Spin-polarized electrons in the n = 0 Landau level at ν = 2/5 with finite-thickness Coulomb repulsion: bounds in the thermodynamic limit

Spin-polarized electrons are restricted to the n = 0 Landau level of the infinite plane, at filling ν = 2/5. In units of the magnetic length ℓ and e²/ℓ, the potential's Fourier transform is 2πf(q)/q with f = (8 + (9/2) q + (3/4) q²)/[8(1 + (1/2) q)³], the level's form factor is F(q) exp(−q²/4) with F = 1, and a uniform background cancels the q = 0 term. Bound e, the least energy per particle of a translation-invariant state.

Bounds are rounded outwards (lower ones down, upper ones up). Gaps come from the printed numbers.

A full level has the exchange energy −X, with X = ½∫ f F² exp(−q²/2) dq ≈ 0.38237 (rounded up), and uniform Hartree–Fock has e₀ = −νX ≈ −0.1529. Fourier components b_G of the local filling add Σ b_G² U(G)/(2ν), where U is the direct minus the exchange potential. These periodic states (the crystals are triangular), averaged over translations, bound e from above. Each shows its first shells with |b_G| > 0.002, with U at the unrounded G, and r collects the other shells and the rounding.
Stripes of wave number 1.45, G ≈ 1.45, 2.90, 4.35: e₀ + (5/4)·[2·0.303²·(−0.474) + 2·0.094²·(−0.336) + 2·0.062²·(−0.227) + r] ≤ −0.274, with r ≈ −0.0025.
Electron crystal, G ≈ 1.70, 2.95, 3.41: e₀ + (5/4)·[6·0.193²·(−0.470) + 6·0.048²·(−0.330) + 6·0.018²·(−0.288) + r] ≤ −0.2909, with r ≈ −0.0003.
Two-electron bubbles, G ≈ 1.20, 2.09, 2.41: e₀ + (5/4)·[6·0.177²·(−0.440) + 6·0.012²·(−0.432) + 6·0.042²·(−0.392) + r] ≤ −0.277, with r ≈ −0.0121.
Three-electron bubbles, G ≈ 0.98, 1.70, 1.97: e₀ + (5/4)·[6·0.174²·(−0.349) + 6·0.019²·(−0.470) + 6·0.047²·(−0.446) + r] ≤ −0.256, with r ≈ −0.0126.

The pair projector on relative angular momentum m has the Fourier transform 4π L_m(q²) exp(−q²/2), with Laguerre's L_m. A positive-definite interaction costs at least its Hartree energy less its self-energy, which for that projector is ν − (−1)^m per particle. Pairs with even m don't occur, so their energies can be changed freely, and the others can be lowered. So add any pair energies w_m with w_m ≤ 0 for odd m and P(q) = f F² + 2q Σ w_m L_m(q²) ≥ 0 for q ≥ 0. Then e ≥ −X − (3/5) Σ_even w_m + (7/5) Σ_odd w_m.
With w₀, …, w₂ = −0.147, −0.024, 0, Σ w_m L_m(x) = −0.171 + 0.024 x, at x = q². An exact root count shows P ≥ 0, with a local minimum of 0.0019 at q ≈ 1.82. So e ≥ −0.38237 + (−3/5)·(−0.147) + (7/5)·(−0.024) ≥ −0.3278.
With w₀, …, w₄ = −0.172, −0.034, −0.005, 0, 0.001, Σ w_m L_m(x) = −0.21 + 0.04 x + 0.001 x²/2! − 0.004 x³/3! + 0.001 x⁴/4!, at x = q². An exact root count shows P ≥ 0, with a local minimum of 0.00015 at q ≈ 1.71. So e ≥ −0.38237 + (−3/5)·(−0.176) + (7/5)·(−0.034) ≥ −0.3244.

The table gives the best such bound, with w_m to six places, as more m are used, so its rows are separate certificates that can beat the more coarsely rounded working above. It also describes the dual optimum (uncertified): the rings where P = 0, which carry all its structure factor, and its pairs per particle in each channel, which would be 4/5 without correlations.
m ≤ | e ≥ | gap | first rings, q | pairs, m = 1, 3, … | time
0 | −0.3824 | 66% | – | – | 0.1 s
2 | −0.3275 | 27% | 1.82 | 0 | 0.1 s
4 | −0.3238 | 24% | 1.71, 3.01 | 0, 0.89 | 0.2 s
6 | −0.3238 | 24% | 1.72, 3.01 | 0, 0.89, 2.73 | 90 ms
8 | −0.3238 | 24% | 1.71, 3.01 | 0, 0.89, 2.69, 0 | 0.2 s
12 | −0.3232 | 23% | 1.68, 2.51, 3.18 | 0, 1.02, 2.15, 0.09 | 0.3 s
20 | −0.3232 | 23% | 1.68, 2.50, 3.17 | 0, 1.02, 2.15, 0.09 | 0.4 s
32 | −0.3232 | 23% | 1.67, 2.34, 2.76 | 0, 1.03, 2.11, 0.10 | 0.8 s
So −0.3232 ≤ e ≤ −0.2909, with the lower bound from the row m ≤ 12, whose own certificate isn't printed. Gaps are shares of e₀ − (−0.2909) = 0.138, and include the trial state's error.

Other fillings, with m ≤ 20:
ν | e ≥ | e ≤ | best state tried
1/6 | −0.2460 | −0.2360 | electron crystal
1/4 | −0.2823 | −0.2643 | electron crystal
1/3 | −0.3079 | −0.2813 | electron crystal
1/2 | −0.3409 | −0.3024 | electron crystal